22 + 1 unequal charges on the sphere S² with the Riesz repulsion 1/r²

23 classical particles lie on the unit sphere in ℝ³: 22 of kind A with charge q = 1 and 1 of kind B with charge q = 3. A pair at chord distance r has the energy qq′ times 1/r². Enclose the lowest total energy E₀.

Bounds are rounded outwards (lower ones down, upper ones up). Unless stated otherwise, gaps come from the printed bounds.

With t = x·y = 1 − r²/2, two unit charges have f(t) = 1/(2 − 2t). The zonal polynomials of S² are P₁ = t, P₂ = (3t² − 1)/2, P₃ = (5t³ − 3t)/2, P₄ = (35t⁴ − 30t² + 3)/8, … By the addition theorem, Σ_ij z_i z_j P_k(t_ij) ≥ 0 for any weights z.

First take z = q. Then any h = Σ c_k P_k ≤ f with c₁, c₂, … ≥ 0 gives E₀ ≥ [625c₀ − 31h(1)]/2, as Σq = 25 and Σq² = 31. That is the Delsarte–Yudin problem for M = 625/31 ≈ 20.161 equal particles. If their low multipoles vanished, a particle's partners would have Σ t^j = M⟨t^j⟩ − 1, with the uniform average ⟨t^j⟩, that is −1, 5.7204, −1, 3.0323, −1, 1.8802, … The best h of degree m touches f at the nodes t of their Gauss or Radau rule, with weights w, and proves 15.5 Σ w f. The table skips some m, and uses the unrounded t and w.
m | t (w) | f(t) | lower bound
1 | −0.052 (19.16) | 0.4752 | 141.1
2 | −1 (4.75), 0.260 (14.41) | 0.2500, 0.6756 | 169.3
3 | −0.606 (9.41), 0.482 (9.75) | 0.3114, 0.9654 | 191.3
4 | −1 (2.06), −0.347 (9.54), 0.577 (7.56) | 0.2500, 0.3713, 1.182 | 201.4
5 | −0.800 (4.97), −0.105 (8.16), 0.637 (6.03) | 0.2777, 0.4523, 1.377 | 207.29
7 | −0.985 (1.16), −0.641 (5.45), 0.008 (7.11), 0.657 (5.44) | 0.2519, 0.3046, 0.5040, 1.459 | 208.96

A single h touches f at the same t for all pairs, whatever their charges. Instead give pairs of the kinds a and b their own h_ab = c_ab + Σ G_k[a, b] P_k ≤ f. If the matrices G_k are positive semidefinite, each multipole term T_k = ½ Σ_ij q_i q_j G_k[a_i, a_j] P_k(t_ij) is nonnegative, and E is a constant plus Σ_pairs qq′(f − h_ab) + Σ T_k. A certificate of degree 4, checked in interval arithmetic, is
h_AA = 0.8199 + 1.125 P₁ + 0.878 P₂ + 0.537 P₃ + 0.214 P₄
h_AB = 0.7689 + 0.934 P₁ + 0.634 P₂ + 0.309 P₃ + 0.09 P₄
The lone B has no pair of its own, and G_k[B, B] = 0.776, 0.458, 0.178, 0.038. The G_k pass an exact positivity test, with determinants 0.00064, 0.00017, 0.00011, 3.2×10⁻⁵. The constant is qq′c_ab for each pair, less ½q² Σ_k G_k[a, a] for each particle:
E₀ ≥ 231 × 0.8199 + 66 × 0.7689 − 11 × 2.754 − 4.5 × 1.45 = 203.3253.

Semidefinite programs give the best certificates. The middle columns are the dual optimum's nearest shell with at least 0.05 partners, as t (partners), and are uncertified.
degree | A around A | A around B | lower bound | seconds
1 | −0.033 (21) | −0.117 (22) | 141.3 | 0.04
2 | 0.285 (15.8) | 0.169 (16.62) | 169.8 | 0.07
4 | 0.611 (8.21) | 0.44 (9.39) | 203.5 | 0.1
6 | 0.704 (5.54) | 0.509 (7.73) | 213.29 | 0.2
8 | 0.713 (5.18) | 0.552 (6.6) | 214.296 | 0.4
13 | 0.716 (5.06) | 0.556 (6.56) | 214.432 | 0.5
22 | 0.716 (5.06) | 0.556 (6.56) | 214.432 | 0.9

The best of 800 numerical descents (point group Cs) has its nearest pairs in these ranges (up to four in a row).
pairs | t (partners) | energy of all such pairs
A around A | 0.75 to 0.59 (5), 0.49 (0.18), 0.4 (0.18), 0.34 to −0.04 (6.45) | 175.3053
A around B | 0.57 to 0.51 (7), −0.06 to −0.09 (6), −0.19 (2), −0.65 to −0.71 (5) | 39.7072
So 214.432 ≤ E₀ ≤ 215.013. Relative to the upper bound, the gap is 2.8% with a single h of degree 7, and with matrices 34% at degree 1, 21% at 2, 5.4% at 4, 0.80% at 6, 0.33% at 8, 0.27% at 13 and 0.27% at 22.

From unrounded values, the last gap comes from f − h on AA pairs (56%), T₇ (9%), T₁₁ (6%), T₆ (6%) and other terms, each no larger (23% in all). In the degree-22 certificate, the top eigenvectors of G₁, G₂, …, times the charges, weight a B 2.28, 1.91, 1.48, 0.99, 0.42, −0.18, −0.85 times as much as an A, against the charge ratio 3.